From density inequalities to an energy bound: Fm⁵⁷⁺

Fm⁵⁷⁺ (technetium-like fermium) has 43 electrons and a fixed nucleus, with H = Σᵢ(−½∇ᵢ² − 100/rᵢ) + W (continuum, nonrelativistic, atomic units), where W sums 1/rᵢⱼ over 903 pairs. A state with density ρ has kinetic energy T ≥ K∫ρ^(5/3) with K = 2.235 (Lieb–Thirring, with Frank, Hundertmark, Jex and Nam's constant), and ⟨W⟩ ≥ D(ρ) − C∫ρ^(4/3) with C = 1.68 (Lieb–Oxford), where D is the Hartree energy. Use them to bound Fm⁵⁷⁺'s lowest energy E.

Bounds are rounded outwards (lower ones down, upper ones up). Gaps and percentages come from the printed numbers.

The Hartree–Fock determinant [Kr] 4d⁷ ⁴F gives E ≤ −28822. It has T = 28822 against K∫ρ^(5/3) = 21322, and a repulsion 369 below its Hartree energy against the allowance C∫ρ^(4/3) = 802 (ρ spherically averaged). So Lieb–Thirring gives away 7500, or 26% of T, and Lieb–Oxford 433.

Without W, Lieb–Thirring gives E ≥ −1.471 × 100² × 43^(1/3) ≥ −51535, where the exact shells give −100²(2/2 + 8/8 + 18/18 + 15/32) ≥ −34688. To keep W, use D(ρ) ≥ ∫Vρ − D(σ), which drops D(ρ − σ) ≥ 0. Here σ is a sum of Gaussians of charges q and radii a, with the potential V = Σq erf(r/a)/r. Then E ≥ 43μ − D(σ) + ∫min[Kρ^(5/3) − Cρ^(4/3) − (100/r − V + μ)ρ], minimized over ρ at each point. With (q, a) = (0.51, 0.0035), (3, 0.016), (11.9, 0.051), (27.8, 0.14) and μ = −170, E ≥ −44098. That is still 9410 below the bare shells.

Instead, apply Lieb–Thirring only to a share ε of T, just to tame the concave term, and keep the rest exact. As f(ρ) = εKρ^(5/3) − Cρ^(4/3) ≥ −C²ρ/(4εK), that costs about εT + 43C²/(4εK) = 28822ε + 13.6/ε, which suggests ε ≈ 0.022. The full bound is best at ε = 0.021, which leaves 43 electrons in h = −0.4895∇² − 100/r + V − C²/(0.084K), a shift of about 15.0. Then (q, a) = (1.2, 0.0085), (4.9, 0.033), (15.7, 0.089), (21.2, 0.23) gives D(σ) ≤ 5741.4 (the unrounded sum of self-energies near 67.6, 290, 1105, 780 and cross terms near 195, 238, 125, 915, 504, 1523) and, per electron, the lower bounds 1s² −4576.1, 2s² −906.4, 2p⁶ −882.3, 3s² −323.4, 3p⁶ −312.0, 3d¹⁰ −290.9, 4s² −161.5, 4p⁶ −156.2, 4d⁷ −146.7, so E ≥ −23973.7 − 5741.4 ≥ −29716.

A better line under f is a tangent to its convex envelope g, taken at the local value of σ: f(ρ) ≥ g(σ) + g′(σ)(ρ − σ). For ε = 0.029, g = f above ρ = (C/(2εK))³ = 2177, where the determinant has about 11 electrons. Now h = −0.4855∇² − 100/r + V + g′(σ), with (q, a) = (0.15, 0.0044), (1.2, 0.01), (5, 0.034), (15.8, 0.09), (21, 0.23). The tables give its terms at a few radii (adding V's parts as rounded), and then its filled levels beside the unscreened ones.

r | σ | V | g′(σ)
0.01 | 106000 | 15 + 101 + 161 + 197 + 103 = 577 | 136
0.02 | 24100 | 7 + 60 + 149 + 195 + 103 = 514 | 25.4
0.05 | 5780 | 3 + 24 + 96 + 179 + 101 = 403 | −5.41
0.1 | 1390 | 1 + 12 + 50 + 140 + 97 = 300 | −10.9
0.2 | 173 | 0.7 + 6.0 + 25.0 + 78.9 + 82.0 = 192.6 | −10.9
0.5 | 2.75 | 0.3 + 2.4 + 10.0 + 31.6 + 41.9 = 86.2 | −10.9

subshell | electrons | −100²/(1.942n²) | determinant's orbital energy | level ≥
1s | 2 | −5149 | −4530 | −4478.8
2s | 2 | −1287 | −899 | −894.3
2p | 6 | −1287 | −875 | −872.9
3s | 2 | −572 | −315 | −317.9
3p | 6 | −572 | −303 | −307.4
3d | 10 | −572 | −282 | −287.8
4s | 2 | −322 | −150 | −157.0
4p | 6 | −322 | −144 | −152.0
4d | 7 | −322 | −135 | −143.0

With D(σ) ≤ 5815.6 (the unrounded sum of self-energies near 2.04, 57.4, 293, 1107, 765 and cross terms near 18.6, 24.7, 29.7, 15.5, 191, 236, 124, 927, 510, 1516) and ∫[σg′(σ) − g(σ)] ≤ 199.4, E ≥ −23568.8 − 5815.6 − 199.4 ≥ −29584. Other shares, with σ refitted, give:

ε | constant shift: E ≥ | tangent: E ≥ | gain
0.007 | −30596 | −30595 | 1
0.01 | −30101 | −30092 | 9
0.06 | −30498 | −29740 | 758
0.1 | −31753 | −30052 | 1701

Evaluating each step in the determinant splits the gap (uncertified):

step | constant, ε = 0.021 | tangent, ε = 0.029
Lieb–Oxford | 433 | 433
Lieb–Thirring on εT | 158 | 218
replacing f by a line | 292 | 103
D(ρ − σ) | 1 | 1
the rest (orbital relaxation, mesh and rounding) | 10 | 7

The pointwise, constant and tangent bounds miss the determinant by 53%, 3.1% and 2.6% of its energy. In the last, Lieb–Oxford causes 57% of the gap. The bound −29584 closes 87% of the bare shells' gap. Onsager's smearing, which needs no share of T, gives the best bound, E ≥ −29172. The pointwise, constant and tangent bounds took 0.4, 0.7 and 4 seconds, but the constant one started from the σ of Onsager's bound, which took 3.